Bosons with density-assisted hopping on the stacked honeycomb lattice at filling 1

Each site of the infinite stacked honeycomb lattice (honeycomb layers directly above one another) holds any number of bosons, n = b†b. A site has 3 in-plane bonds and 2 interlayer bonds.
H = −Σ_in-plane K_ij − ¼ Σ_interlayer K_ij + Σ u_i, with K_ij = b_i†b_j + 0.2b_i†(n_i + n_j)b_j + h.c. and u = 5n(n − 1).
Bound e, the lowest energy per site at mean density ⟨n⟩ = 1.

Bounds and percentage ranges are rounded outwards (lower ends down, upper ends up). Gaps and other percentages come from the printed numbers.

Anderson's bound writes H as a sum of overlapping cluster Hamiltonians h, each at least its lowest level. Single bonds need no chemical potential here. Each h conserves N = Σ n, so small N can be diagonalized (levels at or near the minimum are rounded down, to certified floors). For the tail of large N, h is bounded by a sum of one-site floors, since K_ij ≤ κ_i + κ_j with κ = 0.8n + 0.4n².
An in-plane bond has h = −K₁₂ + (2/7)(u₁ + u₂). On |1, 1⟩, |2, 0⟩ (symmetrized) it is [0, −2.4; −2.4, 20/7]. For N = 0…3 the lowest levels are 0, −1, −1.3645, −0.585. For whole n the floor is (36/35)n² − (78/35)n ≥ n − 82/35 on each end, so h ≥ N − 164/35, which is at least −0.6858 from N = 4 on.
An interlayer bond has 1/4 times the h of an in-plane bond.
So e ≥ 3/2 × (−1.3645) − 0.3412 ≥ −2.388.

For the star of bonds around a site, let h be 0.56u − 0.87n at the centre, plus the mean of 0.39u − 0.21n − 1.5K over its 3 in-plane neighbours, plus the mean of 0.05u + 0.07n − 0.25K over its 2 interlayer neighbours. For N = 0…9 the lowest levels are 0, −1.439, −2.082, −2.494, −2.701, −2.781, −2.7921, −2.718, −2.558, −2.32, and none is below −1.999 from there to N = 16. For whole n the floor is 2.1n² − 5.07n ≥ 0.6n − 3.57 on the centre, 0.45n² − 1.12n ≥ 0.6n − 1.64 on each of 3 tips and 0.075n² − 0.19n ≥ 0.6n − 2.075 on each of 2 tips, so h ≥ 0.6N − 12.64, which is at least −2.44 from N = 17 on. The stars add up to H with u replaced by u − 1.01n, so e ≥ 1.01 − 2.7921 ≥ −1.783.

Trial states bound e from above. The best Gutzwiller product of one-site states that was found has probabilities P(0), P(1), … ≈ 0.194, 0.625, 0.168, 0.013, <0.001, … with |⟨b⟩| = 0.89. From its unrounded amplitudes, on-site energy 2.0802 and hopping −3.5628 give e ≤ −1.482. Products of clusters of 2 sites, holding 1/3 of the in-plane bonds, give −1.508. Those of 4 sites, holding 1/2 of the in-plane bonds, give −1.523.

In the table, a cluster's bonds first have equal weights within a class, each with its share of its ends. Then each u, n and bond gets its own weight. The chemical potential is optimized for every entry. Sectors up to the listed N are certified one by one, on symmetric states, which hold the lowest level by Perron–Frobenius. Gaps from the reweighted bounds to −1.523 are relative to T = 3.54, the size of the hopping energy in the cluster product.
clusters | sites | N ≤ | states in the largest sector | e ≥ (equal) | e ≥ (reweighted) | gap | seconds
bonds | 2, 2 | 24 | 13 | −2.388 | −2.388 | 24% | 0.1
4-rings | 4 | 8 | 45 | −2.081 | −2.081 | 16% | 0.04
stars | 6 | 18 | 4330 | −1.795 | −1.782 | 7.3% | 2
two 4-rings on one bond | 6, 6 | 12 | 1596 | −1.936 | −1.847 | 9.2% | 0.8

Once averaged over the lattice's symmetries, a state has the same ⟨n⟩, ⟨u⟩ and ⟨K⟩ throughout each class, and reweighting exploits that. The optimum of the equally weighted stars has these uncertified averages:
part | averages | its best share of the class's u or K
α: 1 site of degree 5 | ⟨n⟩ = 0.99, ⟨u⟩ = 1.83 | 0.57
β: 3 sites of degree 1 | ⟨n⟩ = 1.01, ⟨u⟩ = 1.67 | 0.39
γ: 2 sites of degree 1 | ⟨n⟩ = 0.99, ⟨u⟩ = 1.25 | 0.04
3 in-plane bonds α–β | ⟨K⟩ = 2.05 | 1.00
2 interlayer bonds α–γ | ⟨K⟩ = 1.77 | 1.00
After reweighting, ⟨u⟩ = 1.76 on sites, ⟨K⟩ = 2.04 on in-plane bonds and ⟨K⟩ = 1.91 on interlayer bonds. Leaving the weights of n or of u unoptimized gives −1.786 or −1.795. With all weights free, also making equivalent sites agree on every P(n) up to n = 4 adds nothing visible. At the reweighted optimum (−1.782) the 6-site cluster has N = 6, and P(n) ≈ 0.168, 0.671, 0.154, 0.007, <0.001, … on a site of degree 5, against 0.189, 0.634, 0.165, 0.012, <0.001, … in the cluster product. Thus −1.782 ≤ e ≤ −1.523, and the Gutzwiller bound is too high by 1.1% to 8.5% of T.

With the hopping scaled by s, using reweighted stars:
s | e ≥ | Gutzwiller e ≤ | its largest |⟨b⟩|
1/4 | −0.072 | 0.000 | 0
1/2 | −0.366 (limited by the tail) | −0.081 | 0.57
3/4 | −0.965 | −0.661 | 0.81
5/4 | −2.711 | −2.419 | 0.93
As e is concave in s, the true hopping energy at s = 1 is at least (−2.711 + 1.523)/0.25 = −4.752 and at most (−1.523 + 0.366)/0.5 = −2.314.